Shifting the density of three strictly correlated dipoles on 9 sites of a square lattice

A finite lattice model has three dipoles, at most one per site. The sites are A (1,0), B (2,0), C (0,1), D (1,1), E (2,1), F (1,2), G (2,2), H (1,3), J (2,3):

    A B
  C D E
    F G
    H J

The dipolar pair energy 400/r³ is rounded to w = 400, 141, 50, 36, 18, 15, 13 at squared distances r² = 1, 2, 4, 5, 8, 9, 10. For 0 ≤ x ≤ 0.7 the mean occupations are ρ = A 0.3, B 0.2, C 0.3, D 0.7 − x, E 0.3, F 0.8 − x, G 0.3, H 0.1 + x, J x. A plan is a mixture of configurations (lists of occupied sites) with these means, and V(x) is the least mean repulsion of any plan.

The pair energies are
    B   C   D   E   F   G   H   J
A 400 141 400 141  50  36  15  13
B      36 141 400  36  50  13  15
C         400  50 141  36  36  18
D             400 400 141  50  36
E                 141 400  36  50
F                     400 400 141
G                         141 400
H                             400

Lower bounds. For a potential u on the sites, let c be the least of repulsion minus summed u over the 84 configurations. Averaging over a plan gives V(x) ≥ c + Σ u_i ρ_i(x), a line of slope u_H + u_J − u_D − u_F. Each u below is optimal at the stated x, and a configuration that attains c is in brackets.
1. At x = 0, u = (273, 0, 273, 791, 273, 637, 364, 28, 0) has c = 332 − 1183 = −851 (ACF) and Σuρ = 1421 − 1400x, so V ≥ 570 − 1400x.
2. At x = 0.7, u = (0, 0, 21, 58, 58, 153, 149, 389, 385) has c = 192 − 538 = −346 (AGH) and Σuρ = 270.3 + 563x, so V ≥ −75.7 + 563x.
3. Lines 1 and 2 cross at x ≈ 0.33, where u = (18, 6, 18, 222, 128, 222, 134, 12, 0) has c = 332 − 368 = −36 (AEF) and Σuρ = 424.8 − 432x, so V ≥ 388.8 − 432x.
4. Lines 1 and 3 cross at x ≈ 0.19, where u = (128, 0, 128, 501, 128, 385, 140, 0, 0) has c = 332 − 641 = −309 (ACF) and Σuρ = 815.9 − 886x, so V ≥ 506.9 − 886x.
5. Lines 2 and 3 cross at x ≈ 0.47, where u = (12, 0, 29, 152, 49, 152, 136, 294, 290) has c = 204 − 454 = −250 (AFJ) and Σuρ = 325.2 + 280x, so V ≥ 75.2 + 280x.
6. Lines 1 and 4 cross at x ≈ 0.12, where u = (245, 0, 245, 735, 245, 385, 140, 0, 0) has c = 332 − 875 = −543 (ACF) and Σuρ = 1085 − 1120x, so V ≥ 542 − 1120x.
7. Lines 3 and 4 cross at x ≈ 0.26, where u = (128, 9, 128, 363, 128, 256, 137, 12, 0) has c = 332 − 512 = −180 (ACF) and Σuρ = 618.2 − 607x, so V ≥ 438.2 − 607x.
8. Lines 3 and 5 cross at x ≈ 0.44, where u = (64, 52, 0, 204, 182, 204, 188, 58, 54) has c = 332 − 450 = −118 (AEF) and Σuρ = 452.4 − 296x, so V ≥ 334.4 − 296x.
9. Lines 2 and 5 cross at x ≈ 0.53, where u = (12, 0, 33, 152, 140, 247, 231, 389, 385) has c = 204 − 644 = −440 (AFJ) and Σuρ = 467.7 + 375x, so V ≥ 27.7 + 375x.
10. Lines 4 and 7 cross at x ≈ 0.25, where u = (128, 9, 128, 492, 128, 385, 137, 12, 0) has c = 332 − 641 = −309 (ACF) and Σuρ = 811.7 − 865x, so V ≥ 502.7 − 865x.
11. Lines 3 and 7 cross at x ≈ 0.28, where u = (97, 6, 97, 301, 128, 222, 134, 12, 0) has c = 213 − 328 = −115 (ACG) and Σuρ = 527.5 − 511x, so V ≥ 412.5 − 511x.
12. Lines 2 and 9 cross at x = 0.55, where u = (12, 0, 33, 70, 70, 177, 161, 401, 397) has c = 204 − 586 = −382 (AFJ) and Σuρ = 313.5 + 551x, so V ≥ −68.5 + 551x.
13. Lines 7 and 11 cross at x ≈ 0.27, where u = (100, 9, 100, 307, 128, 228, 137, 12, 0) has c = 213 − 337 = −124 (ACG) and Σuρ = 539.8 − 523x, so V ≥ 415.8 − 523x.
14. Lines 9 and 12 cross at x ≈ 0.55, where u = (12, 0, 33, 140, 140, 247, 231, 401, 397) has c = 204 − 656 = −452 (AFJ) and Σuρ = 460.5 + 411x, so V ≥ 8.5 + 411x.

Upper bounds. At both ends, and wherever the highest line changes, a plan attains it:
x = 0: 0.2 ADF + 0.2 BDF + 0.2 CEF + 0.1 AEF + 0.1 CDG + 0.1 DFG + 0.1 DGH costs 0.2·850 + 0.2·577 + 0.2·332 + 0.1·332 + 0.1·577 + 0.1·941 + 0.1·332 = 570.
Lines 1 and 6, x = 28/280 = 0.1: 0.2 AEF + 0.2 BDF + 0.2 DGH + 0.1 ACF + 0.1 CDG + 0.1 CEF + 0.1 DFJ costs 0.2·332 + 0.2·577 + 0.2·332 + 0.1·332 + 0.1·577 + 0.1·332 + 0.1·577 = 430.
Lines 6 and 4, x = 35.1/234 = 0.15: 0.25 DGH + 0.15 ACF + 0.15 AEF + 0.15 CEF + 0.1 BDF + 0.1 DFJ + 0.05 BDG + 0.05 BDJ costs 0.25·332 + 0.15·332 + 0.15·332 + 0.15·332 + 0.1·577 + 0.1·577 + 0.05·332 + 0.05·192 = 374.
Lines 4 and 10, x = 4.2/21 = 0.2: 0.3 DGH + 0.2 CEF + 0.1 ACF + 0.1 AEF + 0.1 AFJ + 0.1 BDF + 0.1 BDJ costs 0.3·332 + 0.2·332 + 0.1·332 + 0.1·332 + 0.1·204 + 0.1·577 + 0.1·192 = 329.7.
Lines 10 and 7, x = 64.5/258 = 0.25: 0.3 DGH + 0.2 CEF + 0.15 AFJ + 0.1 AEF + 0.1 BDJ + 0.05 ACF + 0.05 BCF + 0.05 BDH costs 0.3·332 + 0.2·332 + 0.15·204 + 0.1·332 + 0.1·192 + 0.05·332 + 0.05·213 + 0.05·204 = 286.45.
Lines 7 and 13, x = 22.4/84 = 4/15: 4/15 DGH + 7/30 CEF + 0.2 AFJ + 0.1 BDH + 1/15 AEF + 1/15 BDJ + 1/30 ACG + 1/30 BCF costs (4/15)·332 + (7/30)·332 + 0.2·204 + 0.1·204 + (1/15)·332 + (1/15)·192 + (1/30)·213 + (1/30)·213 = 829/3.
Lines 13 and 11, x = 3.3/12 = 0.275: 0.25 CEF + 0.25 DGH + 0.225 AFJ + 0.125 BDH + 0.05 AEF + 0.05 BDJ + 0.025 ACG + 0.025 BCG costs 0.25·332 + 0.25·332 + 0.225·204 + 0.125·204 + 0.05·332 + 0.05·192 + 0.025·213 + 0.025·122 = 271.975.
Lines 11 and 3, x = 23.7/79 = 0.3: 0.25 AFJ + 0.25 DGH + 0.2 CEF + 0.1 BDH + 0.05 AEF + 0.05 BCG + 0.05 BDJ + 0.05 CEH costs 0.25·204 + 0.25·332 + 0.2·332 + 0.1·204 + 0.05·332 + 0.05·122 + 0.05·192 + 0.05·122 = 259.2.
Lines 3 and 8, x = 54.4/136 = 0.4: 0.25 AFJ + 0.25 CEH + 0.25 DGH + 0.1 BFJ + 0.05 AEF + 0.05 BCG + 0.05 BDJ costs 0.25·204 + 0.25·122 + 0.25·332 + 0.1·192 + 0.05·332 + 0.05·122 + 0.05·192 = 216.
Lines 8 and 5, x = 259.2/576 = 0.45: 0.25 CEH + 0.2 AFJ + 0.2 DGH + 0.15 BFJ + 0.1 AGH + 0.05 BDJ + 0.05 CEJ costs 0.25·122 + 0.2·204 + 0.2·332 + 0.15·192 + 0.1·192 + 0.05·192 + 0.05·118 = 201.2.
Lines 5 and 9, x = 47.5/95 = 0.5: 0.2 AGH + 0.2 BFJ + 0.2 CEH + 0.1 AFJ + 0.1 CEJ + 0.1 DGH + 0.1 DHJ costs 0.2·192 + 0.2·192 + 0.2·122 + 0.1·204 + 0.1·118 + 0.1·332 + 0.1·486 = 215.2.
Lines 9 and 14, x = 19.2/36 = 8/15: 4/15 AGH + 0.2 BFJ + 1/6 CEH + 1/6 DHJ + 0.1 CEJ + 1/30 AFJ + 1/30 CGH + 1/30 EFJ costs (4/15)·192 + 0.2·192 + (1/6)·122 + (1/6)·486 + 0.1·118 + (1/30)·204 + (1/30)·213 + (1/30)·332 = 227.7.
Lines 14 and 12, x = 77/140 = 0.55: 0.25 AGH + 0.2 BFJ + 0.15 CEH + 0.15 DHJ + 0.1 CEJ + 0.05 AFJ + 0.05 CGH + 0.05 EHJ costs 0.25·192 + 0.2·192 + 0.15·122 + 0.15·486 + 0.1·118 + 0.05·204 + 0.05·213 + 0.05·486 = 234.55.
Lines 12 and 2, x = 7.2/12 = 0.6: 0.2 AGH + 0.2 BFJ + 0.1 AHJ + 0.1 CEH + 0.1 CEJ + 0.1 CGH + 0.1 DHJ + 0.1 EHJ costs 0.2·192 + 0.2·192 + 0.1·428 + 0.1·122 + 0.1·118 + 0.1·213 + 0.1·486 + 0.1·486 = 262.1.
x = 0.7: 0.2 AHJ + 0.2 CGH + 0.2 EHJ + 0.1 AGH + 0.1 BFJ + 0.1 BHJ + 0.1 CEJ costs 0.2·428 + 0.2·213 + 0.2·486 + 0.1·192 + 0.1·192 + 0.1·428 + 0.1·118 = 318.4.
Mixing neighbouring plans attains it in between, so V is exact throughout. Its greatest sag below its end-to-end chord is 210.23, and relative to that the largest gap was 65% with 2 lines, 16% with 3, 8.9% with 4, 3.0% with 5, 2.6% with 6 or 7, 1.5% with 8, 0.67% with 9 or 10, 0.29% with 11 and 0.23% with 12 or 13.

At a kink two potentials are optimal, so their difference stops a combination of counts n from fluctuating:
x | slope | in every optimal plan
0.1 | −1400 → −1120 | n(BJ) − n(D) − 7n(G) − 8n(F) = −8, and also n(FG) = 1
0.15 | −1120 → −886 | 2n(D) + n(ACE) = 2
0.2 | −886 → −865 | 4n(H) + 3n(B) − n(G) − 3n(D) = 0
0.25 | −865 → −607 | n(DF) = 1
4/15 | −607 → −523 | 2n(D) + n(ACF) = 2
0.275 | −523 → −511 | n(EHJ) − n(DF) = 0
0.3 | −511 → −432 | n(ACD) = 1
0.4 | −432 → −296 | 9n(EGJ) + 8n(ABH) = 17
0.45 | −296 → 280 | 32n(HJ) + 9n(C) − 9n(E) = 32, and also n(HJ) = 1
0.5 | 280 → 375 | 95n(ABD) + 91n(C) + 4n(E) = 95, and also n(ABCD) = 1
8/15 | 375 → 411 | n(HJ) − n(D) = 1
0.55 | 411 → 551 | n(DEFG) = 1
0.6 | 551 → 563 | n(B) − n(F) = 0
For any bias b between −296 and 280, V(x) − bx is least at x = 0.45.